# Selected configuration interaction with a rigorous bound on everything left out: 6 electrons in 5 orbitals of triplet cyanonitrene

Triplet cyanonitrene (CN₂, SMILES N#C[N], with its heavy atoms numbered from the left). It lies along z. Bond lengths in Å: N1–C, C–N3 1.21. We keep 6 electrons in 5 localized ROHF/6-31G* orbitals of the triplet, and freeze the other 14. Filled in the mean field: 1 = sp(N1), 2 = πy(N1–C–N3). Half filled: 3 = px(N1) − px(N3), 4 = py(N1) − py(N3). Empty: 5 = πy*(N1–C–N3). The exchange integrals (pq|pq) listed below are rounded up, to keep the repulsion positive.

H = Σ h_pq E_pq + ½ Σ (pq|rs) (E_pq E_rs − δ_qr E_ps), where E_pq = a†_p↑ a_q↑ + a†_p↓ a_q↓. It is defined by these rounded integrals, in units of 5 millihartree, with h_pq = h_qp and (pq|rs) = (qp|rs) = (rs|pq). Any others are zero.
h11 = −593, h22 = −492, h33 = −486, h44 = −469, h55 = −406, h24 = −60, h25 = −14, h45 = −58
(11|11) = 154, (11|22) = 72, (11|33) = 82, (11|44) = 82, (11|55) = 78, (22|22) = 90, (22|33) = 78, (22|44) = 83, (22|55) = 94, (33|33) = 90, (33|44) = 83, (33|55) = 82, (44|44) = 90, (44|55) = 87, (55|55) = 101
(12|12) = 5, (13|13) = 9, (14|14) = 9, (15|15) = 8, (23|23) = 3, (24|24) = 29, (25|25) = 21, (34|34) = 4, (35|35) = 2, (45|45) = 25
(11|24) = 33, (11|25) = 12, (11|45) = 33, (22|25) = −8, (33|25) = 7, (44|25) = 9, (55|25) = −8
(12|14) = 6, (12|15) = 5, (14|15) = 8, (23|35) = 2, (24|45) = 25

Proved bounds are rounded outwards, and the gaps between them come from the printed numbers. Means, estimates and other approximate numbers below are rounded one at a time, so a list of them can miss its exact total in the last digit, and one that shows as zero may just be small.

Let E be the lowest energy of 6 electrons with total spin 1. Diagonalizing H among a few configurations gives an upper bound, and second-order perturbation theory estimates what the others add. The aim is to turn that estimate into a lower bound, without using any matrix element between two of the others. Write n1 = E_11, T12 = E_12 + E_21 and so on.

## A cheap bound that depends only on the occupations

Let δn = n − (2, 2, 1, 1, 0), and let X_pq be δn_p for p = q and T_pq for p < q. Let W = ½ Σ (pq|rs) X_pq X_rs, summed over p ≤ q and r ≤ s. Then H − W is a one-electron operator, which is h plus the mean field's Hartree potential, less its Hartree energy and the self-interaction ½ Σ (pr|rq) E_pq:
H − W = −1991.5 − 69.5 δn1 − 81 δn2 − 47 δn3 − 44.5 δn4 + 28.5 δn5 + 3 T24 + 2 T25 + 4 T45
Completing the square on each T in W leaves a screened repulsion between the δn alone. Rounded, with its diagonal lowered until an exact Cholesky factorization shows that W − W′ is a sum of squares, it is
W′ = 51 δn1² + 42.5 δn2² + 43 δn3² + 42 δn4² + 48 δn5² + 77 δn1 δn2 + 78 δn1 δn3 + 77 δn1 δn4 + 83 δn1 δn5 + 81 δn2 δn3 + 86 δn2 δn4 + 91 δn2 δn5 + 80 δn3 δn4 + 85 δn3 δn5 + 90 δn4 δn5
Squaring a_p ± a_q and its adjoint shows that ±T_pq is at most n_p + n_q, at most 4 − n_p − n_q, and so at most 2. Bound each T in H − W by the first of these if the mean field puts fewer than two electrons in p and q, by the second if it puts more, and otherwise by 2. Then H ≥ M, where
M = −2002.5 − 69.5 δn1 − 78 δn2 − 47 δn3 − 45.5 δn4 + 24.5 δn5 + W′

From here on, write the occupations in a row, and measure energies from that of the mean-field determinant 22110, which is −1924. M is −78.5 there, so it is a poor bound by itself. But it is positive for most occupations, and only eight of the 35 ways to occupy the orbitals with this spin have M ≤ 0:
22110: −78.5, 22101: −8.5, 22011: −1, 21210: −43, 21120: −47.5, 12210: −40, 12120: −38.5, 11220: −10

## Completing the square on the coupling

Let P project on some chosen occupations, with all their spin couplings, and Q on the rest. Take an energy L below the M of all the rest, and let D = Q (M − L) Q and C = Q H P. Then
H − L = (D + C)† D⁻¹ (D + C) + Q (H − M) Q + [P (H − L) P − C† D⁻¹ C].
The first two terms are nonnegative, so E ≥ L whenever the small matrix in brackets is. That matrix is second-order perturbation theory, with M in its denominators in place of the true energies. In each round below, the matrix in brackets was checked to be positive in exact arithmetic, and the upper bound, which is the lowest eigenvalue of PHP rounded up, was checked too. We stop if the two bounds differ by less than 1 millihartree plus 12% of the upper bound's size. Start with P as the occupations just listed.

## Round 1

P has eight states. The upper bound is 0.00, and the highest L that works is −24.50. The lowest eigenvector x of the matrix in brackets has its main weights of about 1.00 on 22110.
For the main occupations outside P, the table shows the length v of the part of Hx that has them, the mean energy H̄ of that part, and how much it lowers the energy of x in perturbation theory and in the bound. The table has up to ten of them, those for which its last column is largest.

| occupations | v | H̄ | M | v²/(H̄ − L) | v²/(M − L) |
| --- | --- | --- | --- | --- | --- |
| 21111 | 31.53 | 143.1 | 23.5 | 5.93 | 20.71 |
| 21102 | 0.00 | 197.0 | 94.5 | 0.00 | 0.00 |
| 20121 | 0.24 | 156.0 | 52.5 | 0.00 | 0.00 |
| 20112 | 21.00 | 222.0 | 124.5 | 1.79 | 2.96 |
| 02121 | 8.08 | 275.0 | 103.5 | 0.22 | 0.51 |
| 02112 | 8.07 | 378.0 | 173.5 | 0.16 | 0.33 |
| 01122 | 0.01 | 388.0 | 202.5 | 0.00 | 0.00 |

Summed over everything outside P, with unrounded values, the energy of x is lowered by about 8.10 in perturbation theory and by 24.51 in the bound.
In the table, the difference is largest for 21111, so move that into P.

## Round 2

P has eleven states. The upper bound is −6.66, and the highest L that works is −12.86. The lowest eigenvector x of the matrix in brackets has its main weights of about 0.94 on 22110 and 0.06 on 21111.

| occupations | v | H̄ | M | v²/(H̄ − L) | v²/(M − L) |
| --- | --- | --- | --- | --- | --- |
| 21102 | 0.09 | 197.0 | 94.5 | 0.00 | 0.00 |
| 20121 | 0.29 | 156.0 | 52.5 | 0.00 | 0.00 |
| 20112 | 27.87 | 222.0 | 124.5 | 3.31 | 5.65 |
| 02121 | 6.15 | 275.0 | 103.5 | 0.13 | 0.33 |
| 02112 | 7.90 | 378.0 | 173.5 | 0.16 | 0.33 |
| 01122 | 2.35 | 388.0 | 202.5 | 0.01 | 0.03 |

Summed over everything outside P, with unrounded values, the energy of x is lowered by about 3.61 in perturbation theory and by 6.34 in the bound.
In the table, the difference is largest for 20112, so move that into P.

## Round 3

P has twelve states. The upper bound is −9.88, and the highest L that works is −10.52. The lowest eigenvector x of the matrix in brackets has its main weights of about 0.94 on 22110 and 0.05 on 21111.

Summed over everything outside P, with unrounded values, the energy of x is lowered by about 0.28 in perturbation theory and by 0.64 in the bound.
The two bounds are now close, so stop here.

## Result

So −1934.52 ≤ E ≤ −1933.88 is proved for this Hamiltonian. The window is 0.64 wide (about 3.2 millihartree), against the 9.88 by which the upper bound lies below the mean-field determinant. Diagonalizing in floating point gives E ≈ −1934.22, which isn't part of the proof.

# The same method for one N=O bond and one lone pair of nitroxyl

Nitroxyl (HNO, SMILES N=O). It lies in the xy plane. Bond lengths in Å: N–O 1.20. We keep 6 electrons in 5 localized RHF/cc-pVDZ orbitals, and freeze the other 10. Filled in the mean field: 1 = σ(N–O), 2 = p(O), 3 = πz(N–O). Empty: 4 = πz*(N–O), 5 = σ*(N–O). The exchange integrals (pq|pq) listed below are rounded up, to keep the repulsion positive.

H = Σ h_pq E_pq + ½ Σ (pq|rs) (E_pq E_rs − δ_qr E_ps), where E_pq = a†_p↑ a_q↑ + a†_p↓ a_q↓. It is defined by these rounded integrals, in units of 10 millihartree, with h_pq = h_qp and (pq|rs) = (qp|rs) = (rs|pq). Any others are zero.
h11 = −472, h22 = −375, h33 = −351, h44 = −309, h55 = −308, h12 = −2, h15 = 42, h25 = 1, h34 = 44
(11|11) = 94, (11|22) = 67, (11|33) = 65, (11|44) = 62, (11|55) = 81, (22|22) = 80, (22|33) = 57, (22|44) = 53, (22|55) = 62, (33|33) = 58, (33|44) = 57, (33|55) = 61, (44|44) = 61, (44|55) = 62, (55|55) = 77
(12|12) = 6, (13|13) = 7, (14|14) = 3, (15|15) = 20, (23|23) = 3, (24|24) = 2, (25|25) = 4, (34|34) = 19, (35|35) = 4, (45|45) = 5
(11|15) = −5, (11|34) = −3, (22|15) = −16, (22|34) = −17, (33|15) = −4, (33|34) = −5, (44|15) = 1, (44|34) = 1, (55|15) = −2, (55|34) = −1
(12|25) = −4, (13|45) = 5, (14|35) = 3, (15|34) = 15, (23|24) = −2

Let E be the lowest energy of 6 electrons with total spin 0.

## A cheap bound that depends only on the occupations

Let δn = n − (2, 2, 2, 0, 0), and let X_pq be δn_p for p = q and T_pq for p < q. Let W = ½ Σ (pq|rs) X_pq X_rs, summed over p ≤ q and r ≤ s. Then H − W is a one-electron operator, which is h plus the mean field's Hartree potential, less its Hartree energy and the self-interaction ½ Σ (pr|rq) E_pq:
H − W = −1492 − 85 δn1 − 14.5 δn2 − 36.5 δn3 − 10 δn4 + 45 δn5 − 2 T12 − 2.5 T15 + T25 − 3 T34
Completing the square on each T in W leaves a screened repulsion between the δn alone. Rounded, with its diagonal lowered until an exact Cholesky factorization shows that W − W′ is a sum of squares, it is
W′ = 45.5 δn1² + 31 δn2² + 27.5 δn3² + 29.5 δn4² + 37.5 δn5² + 63 δn1 δn2 + 64 δn1 δn3 + 62 δn1 δn4 + 80 δn1 δn5 + 53 δn2 δn3 + 54 δn2 δn4 + 61 δn2 δn5 + 57 δn3 δn4 + 61 δn3 δn5 + 62 δn4 δn5
Squaring a_p ± a_q and its adjoint shows that ±T_pq is at most n_p + n_q, at most 4 − n_p − n_q, and so at most 2. Bound each T in H − W by the first of these if the mean field puts fewer than two electrons in p and q, by the second if it puts more, and otherwise by 2. Then H ≥ M, where
M = −1505 − 83 δn1 − 12.5 δn2 − 36.5 δn3 − 10 δn4 + 45 δn5 + W′

From here on, write the occupations in a row, and measure energies from that of the mean-field determinant 22200, which is −1440. M is −65 there, so it is a poor bound by itself. But it is positive for most occupations, and only seven of the 45 ways to occupy the orbitals with this spin have M ≤ 0:
22200: −65, 22110: −38.5, 22020: −12, 21210: −56, 21201: 0, 21120: −28.5, 20220: −34

## Completing the square on the coupling

In each round below, the matrix in brackets was checked to be positive in exact arithmetic, and the upper bound, which is the lowest eigenvalue of PHP rounded up, was checked too. Start with P as the occupations just listed.

## Round 1

P has seven states. The upper bound is −4.95, and the highest L that works is −11.79. The lowest eigenvector x of the matrix in brackets has its main weights of about 0.96 on 22200 and 0.03 on 22020.

| occupations | v | H̄ | M | v²/(H̄ − L) | v²/(M − L) |
| --- | --- | --- | --- | --- | --- |
| 22002 | 3.02 | 161.0 | 114 | 0.05 | 0.07 |
| 21021 | 0.66 | 151.0 | 53 | 0.00 | 0.01 |
| 20202 | 3.79 | 173.0 | 80 | 0.08 | 0.16 |
| 12201 | 2.45 | 158.0 | 66 | 0.04 | 0.08 |
| 12111 | 23.33 | 208.0 | 95.5 | 2.48 | 5.07 |
| 12021 | 1.63 | 230.0 | 125 | 0.01 | 0.02 |
| 10221 | 0.95 | 231.0 | 101 | 0.00 | 0.01 |
| 02220 | 1.55 | 189.0 | 133 | 0.01 | 0.02 |
| 02202 | 19.64 | 285.0 | 203 | 1.30 | 1.80 |
| 02022 | 3.63 | 360.0 | 268 | 0.04 | 0.05 |

Summed over everything outside P, with unrounded values, the energy of x is lowered by about 4.01 in perturbation theory and by 7.29 in the bound.
In the table, the difference is largest for 12111, so move that into P.

## Round 2

P has nine states. The upper bound is −7.17, and the highest L that works is −9.29. The lowest eigenvector x of the matrix in brackets has its main weights of about 0.94 on 22200 and 0.05 on 22020.

| occupations | v | H̄ | M | v²/(H̄ − L) | v²/(M − L) |
| --- | --- | --- | --- | --- | --- |
| 22002 | 3.65 | 161.0 | 114 | 0.08 | 0.11 |
| 21111 | 0.75 | 128.3 | 26.5 | 0.00 | 0.02 |
| 21021 | 0.80 | 151.0 | 53 | 0.00 | 0.01 |
| 20202 | 3.74 | 173.0 | 80 | 0.08 | 0.16 |
| 12201 | 1.44 | 158.0 | 66 | 0.01 | 0.03 |
| 12021 | 4.08 | 230.0 | 125 | 0.07 | 0.12 |
| 10221 | 1.15 | 231.0 | 101 | 0.01 | 0.01 |
| 02220 | 2.11 | 189.0 | 133 | 0.02 | 0.03 |
| 02202 | 17.51 | 285.0 | 203 | 1.04 | 1.44 |
| 02022 | 7.16 | 360.0 | 268 | 0.14 | 0.18 |

Summed over everything outside P, with unrounded values, the energy of x is lowered by about 1.46 in perturbation theory and by 2.13 in the bound.
In the table, the difference is largest for 02202, so move that into P.

## Round 3

P has ten states. The upper bound is −8.21, and the highest L that works is −8.89. The lowest eigenvector x of the matrix in brackets has its main weights of about 0.93 on 22200 and 0.05 on 22020.

Summed over everything outside P, with unrounded values, the energy of x is lowered by about 0.44 in perturbation theory and by 0.70 in the bound.
The two bounds are now close, so stop here.

## Result

So −1448.89 ≤ E ≤ −1448.21 is proved for this Hamiltonian. The window is 0.68 wide (about 6.8 millihartree), against the 8.21 by which the upper bound lies below the mean-field determinant. Diagonalizing in floating point gives E ≈ −1448.62, which isn't part of the proof.

# The same method for one N=O bond and one lone pair of nitroxyl with its N–O bond stretched to 1.35 Å

Nitroxyl (HNO, SMILES N=O), with its N–O bond stretched from 1.20 to 1.35 Å. It lies in the xy plane. We keep 6 electrons in 5 localized RHF/cc-pVDZ orbitals, and freeze the other 10. Filled in the mean field: 1 = σ(N–O), 2 = p(O), 3 = πz(N–O). Empty: 4 = πz*(N–O), 5 = σ*(N–O). The exchange integrals (pq|pq) listed below are rounded up, to keep the repulsion positive.

H = Σ h_pq E_pq + ½ Σ (pq|rs) (E_pq E_rs − δ_qr E_ps), where E_pq = a†_p↑ a_q↑ + a†_p↓ a_q↓. It is defined by these rounded integrals, in units of 10 millihartree, with h_pq = h_qp and (pq|rs) = (qp|rs) = (rs|pq). Any others are zero.
h11 = −419, h22 = −363, h33 = −331, h44 = −295, h55 = −307, h12 = −2, h15 = 45, h25 = 1, h34 = 46
(11|11) = 83, (11|22) = 62, (11|33) = 59, (11|44) = 58, (11|55) = 74, (22|22) = 80, (22|33) = 56, (22|44) = 51, (22|55) = 60, (33|33) = 55, (33|44) = 54, (33|55) = 57, (44|44) = 59, (44|55) = 59, (55|55) = 73
(12|12) = 5, (13|13) = 6, (14|14) = 3, (15|15) = 21, (23|23) = 3, (24|24) = 2, (25|25) = 4, (34|34) = 20, (35|35) = 3, (45|45) = 4
(11|15) = −3, (11|34) = −3, (22|15) = −18, (22|34) = −18, (33|15) = −5, (33|34) = −6, (44|15) = 2, (44|34) = 2, (55|15) = −2, (55|34) = −2
(12|25) = −3, (13|35) = −1, (13|45) = 4, (14|35) = 2, (14|45) = 1, (15|34) = 16, (23|24) = −2

Let E be the lowest energy of 6 electrons with total spin 0.

## A cheap bound that depends only on the occupations

Let δn = n − (2, 2, 2, 0, 0), and let X_pq be δn_p for p = q and T_pq for p < q. Let W = ½ Σ (pq|rs) X_pq X_rs, summed over p ≤ q and r ≤ s. Then H − W is a one-electron operator, which is h plus the mean field's Hartree potential, less its Hartree energy and the self-interaction ½ Σ (pr|rq) E_pq:
H − W = −1381 − 70 δn1 − 14 δn2 − 34.5 δn3 − 13 δn4 + 22.5 δn5 − 2 T12 − 3 T15 + T25 − 5 T34
Completing the square on each T in W leaves a screened repulsion between the δn alone. Rounded, with its diagonal lowered until an exact Cholesky factorization shows that W − W′ is a sum of squares, it is
W′ = 40.5 δn1² + 30 δn2² + 25.5 δn3² + 28.5 δn4² + 35.5 δn5² + 59 δn1 δn2 + 58 δn1 δn3 + 58 δn1 δn4 + 74 δn1 δn5 + 51 δn2 δn3 + 53 δn2 δn4 + 58 δn2 δn5 + 55 δn3 δn4 + 56 δn3 δn5 + 59 δn4 δn5
Squaring a_p ± a_q and its adjoint shows that ±T_pq is at most n_p + n_q, at most 4 − n_p − n_q, and so at most 2. Bound each T in H − W by the first of these if the mean field puts fewer than two electrons in p and q, by the second if it puts more, and otherwise by 2. Then H ≥ M, where
M = −1399 − 68 δn1 − 12 δn2 − 34.5 δn3 − 13 δn4 + 22.5 δn5 + W′

From here on, write the occupations in a row, and measure energies from that of the mean-field determinant 22200, which is −1328. M is −71 there, so it is a poor bound by itself. But it is positive for most occupations, and only eleven of the 45 ways to occupy the orbitals with this spin have M ≤ 0:
22200: −71, 22110: −50.5, 22101: −9, 22020: −32, 21210: −66.5, 21201: −29, 21120: −46, 21111: −7.5, 20220: −51, 20211: −16.5, 12210: −5

## Completing the square on the coupling

In each round below, the matrix in brackets was checked to be positive in exact arithmetic, and the upper bound, which is the lowest eigenvalue of PHP rounded up, was checked too. Start with P as the occupations just listed.

## Round 1

P has twelve states. The upper bound is −6.31, and the highest L that works is −19.40. The lowest eigenvector x of the matrix in brackets has its main weights of about 0.97 on 22200 and 0.02 on 22110.

| occupations | v | H̄ | M | v²/(H̄ − L) | v²/(M − L) |
| --- | --- | --- | --- | --- | --- |
| 22002 | 2.48 | 110.0 | 63 | 0.05 | 0.07 |
| 20202 | 3.73 | 125.0 | 28 | 0.10 | 0.29 |
| 12201 | 3.66 | 120.0 | 21.5 | 0.10 | 0.33 |
| 12111 | 27.71 | 167.3 | 45 | 4.11 | 11.92 |
| 12021 | 1.99 | 182.0 | 66.5 | 0.02 | 0.05 |
| 10221 | 2.18 | 185.0 | 45.5 | 0.02 | 0.07 |
| 02220 | 2.03 | 138.0 | 83 | 0.03 | 0.04 |
| 02202 | 20.64 | 206.0 | 118 | 1.89 | 3.10 |
| 02112 | 2.79 | 255.0 | 144.5 | 0.03 | 0.05 |
| 02022 | 2.47 | 270.0 | 169 | 0.02 | 0.03 |

Summed over everything outside P, with unrounded values, the energy of x is lowered by about 6.37 in perturbation theory and by 15.98 in the bound.
In the table, the difference is largest for 12111, so move that into P.

## Round 2

P has 14 states. The upper bound is −9.22, and the highest L that works is −12.90. The lowest eigenvector x of the matrix in brackets has its main weights of about 1.00 on 21210.
So L is now limited by a state that is unlike the mean field. What lowers it most is its coupling to 11211, whose M is 40.9 above L.

| occupations | v | H̄ | M | v²/(H̄ − L) | v²/(M − L) |
| --- | --- | --- | --- | --- | --- |
| 21012 | 3.00 | 143.0 | 61.5 | 0.06 | 0.12 |
| 20121 | 0.56 | 131.0 | 5 | 0.00 | 0.02 |
| 12120 | 0.12 | 95.0 | 17.5 | 0.00 | 0.00 |
| 11211 | 26.42 | 135.6 | 28 | 4.70 | 17.07 |
| 11121 | 22.19 | 175.0 | 51.5 | 2.62 | 7.65 |
| 10212 | 0.62 | 190.0 | 76 | 0.00 | 0.00 |
| 10122 | 0.28 | 238.0 | 100.5 | 0.00 | 0.00 |
| 02121 | 0.40 | 200.0 | 121 | 0.00 | 0.00 |
| 01212 | 20.98 | 224.0 | 126.5 | 1.86 | 3.16 |
| 01122 | 0.54 | 264.0 | 153 | 0.00 | 0.00 |

Summed over everything outside P, with unrounded values, the energy of x is lowered by about 9.24 in perturbation theory and by 28.01 in the bound.
In the table, the difference is largest for 11211 and 11121, so move those into P.

## Round 3

P has 18 states. The upper bound is −9.22, and the highest L that works is −12.77. The lowest eigenvector x of the matrix in brackets has its main weights of about 0.91 on 22200, 0.07 on 22020 and 0.02 on 12111.

| occupations | v | H̄ | M | v²/(H̄ − L) | v²/(M − L) |
| --- | --- | --- | --- | --- | --- |
| 22002 | 2.70 | 110.0 | 63 | 0.06 | 0.10 |
| 21021 | 2.02 | 122.0 | 12 | 0.03 | 0.16 |
| 20202 | 3.56 | 125.0 | 28 | 0.09 | 0.31 |
| 12201 | 1.71 | 120.0 | 21.5 | 0.02 | 0.09 |
| 12021 | 3.68 | 182.0 | 66.5 | 0.07 | 0.17 |
| 11112 | 1.72 | 204.1 | 86 | 0.01 | 0.03 |
| 10221 | 2.68 | 185.0 | 45.5 | 0.04 | 0.12 |
| 02220 | 1.96 | 138.0 | 83 | 0.03 | 0.04 |
| 02202 | 17.20 | 206.0 | 118 | 1.35 | 2.26 |
| 02022 | 8.98 | 270.0 | 169 | 0.29 | 0.44 |

Summed over everything outside P, with unrounded values, the energy of x is lowered by about 2.01 in perturbation theory and by 3.78 in the bound.
In the table, the difference is largest for 20202 and 02202, so move those into P.

## Round 4

P has 20 states. The upper bound is −10.65, and the highest L that works is −11.84. The lowest eigenvector x of the matrix in brackets has its main weights of about 0.90 on 22200, 0.07 on 22020 and 0.02 on 12111.

Summed over everything outside P, with unrounded values, the energy of x is lowered by about 0.77 in perturbation theory and by 1.69 in the bound.
The two bounds are now close, so stop here.

## Result

So −1339.84 ≤ E ≤ −1338.65 is proved for this Hamiltonian. The window is 1.19 wide (about 12 millihartree), against the 10.65 by which the upper bound lies below the mean-field determinant. Diagonalizing in floating point gives E ≈ −1339.20, which isn't part of the proof.